Local energies of the spin-½ XXZ branched chain

Each cell n ∈ ℤ has spins aₙ, bₙ and cₙ of length ½ (ħ = 1), and

H = Σₙ [aˣₙcˣₙ + aʸₙcʸₙ + cˣₙaˣₙ₊₁ + cʸₙaʸₙ₊₁ + 3 (aᶻₙcᶻₙ + cᶻₙaᶻₙ₊₁) + 2 (aˣₙbˣₙ + aʸₙbʸₙ) + 6 aᶻₙbᶻₙ].

Bound the ground-state energy per cell, e, by Barta's inequality with Jastrow functions.

Bounds are rounded outwards (lower ones down, upper ones and ⟨H⟩ up), but a fraction's decimal after ≈ is rounded to the nearest. Gaps come from the printed bounds.

Turning every aₙ by π about z leaves no positive off-diagonal element. The ground state is then nonnegative, so for any ψ > 0, e is an average of the local energy Hψ/ψ per cell over configurations, and at least its minimum. A pattern lists the sites in the order a₁, b₁, c₁, a₂, … and repeats.

For ψ = 1 the local energy is 3 on ↑↑↑, −1 on ↑↑↓, −5 on ↑↓↓, 1 on ↑↑↑↑↑↓ and −3 on ↑↑↓↑↓↓, and a search of all patterns finds nothing lower than −5.

For ψ = Πₙ u^(2 aᶻₙbᶻₙ) v^(2 bᶻₙcᶻₙ) w^(2 cᶻₙaᶻₙ₊₁), lowering aᶻₙ and raising cᶻₙ multiplies ψ by u^(−2bᶻₙ) v^(2bᶻₙ) w^(−2cᶻₙ₋₁ + 2aᶻₙ₊₁); lowering cᶻₙ and raising aᶻₙ₊₁, by u^(2bᶻₙ₊₁) v^(−2bᶻₙ); lowering aᶻₙ and raising bᶻₙ, by v^(2cᶻₙ) w^(−2cᶻₙ₋₁) (with the values before the move).

pattern | local energy | at u = 1/2, v = 2, w = 2/3
↑↑↑ | 3 | 3.0000
↑↑↓ | −0.5(u⁻¹v + u⁻¹vw²) | −2.8889
↑↓↑ | −vw⁻¹ | −3.0000
↑↓↓ | −3 − v⁻¹w − 0.5(uv⁻¹ + uv⁻¹w²) | −3.5139
↑↑↓↓↑↓ | −0.5(u⁻¹v + vw⁻¹) | −3.5000
↑↑↓↓↓↑ | 1.5 − 0.5u⁻¹vw⁻² | −3.0000
↑↓↑↓↑↑ | −1.5 − 0.5(v⁻¹w + vw⁻¹) − 0.25(uv⁻¹ + uv) | −3.4792

Each piece of the local energy depends on at most five consecutive spins, so a configuration is a path through overlapping words, and the lowest is a cycle. The table shows a few, including the lowest from a search of them all, the pattern ↑↓↓, so e ≥ −253/72 ≈ −3.5139.

A matrix-product state of bond dimension 16 gives e ≤ −3.378592. Each row below optimizes one factor for every product of z components of its type and of even degree. Distances count places in the order above. The factors printed above were simplified, so a row of the same type can do better. A gap is the distance to −3.378592 as a fraction of |e| ≈ 3.378592.

products | factors | e ≥ | gap | some lowest patterns | ⟨H⟩ in ψ | time
pairs, distance ≤ 1 | 3 | −3.503 | 3.7% | ↓↑↑, ↑↑↓↓↑↓, ↑↑↓↓↓↑ | −2.463 | 0.01 s
pairs, distance ≤ 2 | 6 | −3.415 | 1.1% | ↑↓↓, ↓↑↑, ↑↑↓↓↑↓ | −2.989 | 0.02 s
pairs, distance ≤ 3 | 9 | −3.402 | 0.69% | ↑↓↑, ↑↓↓, ↓↑↑ | −2.282 | 0.05 s
pairs, distance ≤ 4 | 12 | −3.3882 | 0.28% | ↑↓↓, ↓↑↑, ↑↑↑↓↓↓ | −3.024 | 0.1 s
pairs, distance ≤ 5 | 15 | −3.3865 | 0.23% | ↑↓↓, ↓↑↑, ↑↓↑↓↑↑ | −2.968 | 0.4 s
degree ≤ 4, distance ≤ 3 | 12 | −3.3835 | 0.15% | ↑↓↓, ↓↑↑, ↓↑↓ | −3.115 | 0.1 s
degree ≤ 4, distance ≤ 4 | 24 | −3.37921 | 0.018% | ↑↓↓, ↓↑↑, ↑↑↑↑↓↓ | −3.111 | 0.9 s

So local energies and that state give −3.37921 ≤ e ≤ −3.378592. The lower bound comes from the optimized factors of the row “degree ≤ 4, distance ≤ 4”, by a separate certificate that is not printed. For comparison, locally translation-invariant density matrices on nine spins give e ≥ −3.378605 (0.5 s), a gap of 0.000013, which is 48 times narrower than the 0.000618 of local energies. Altogether, with those density matrices, −3.378605 ≤ e ≤ −3.378592.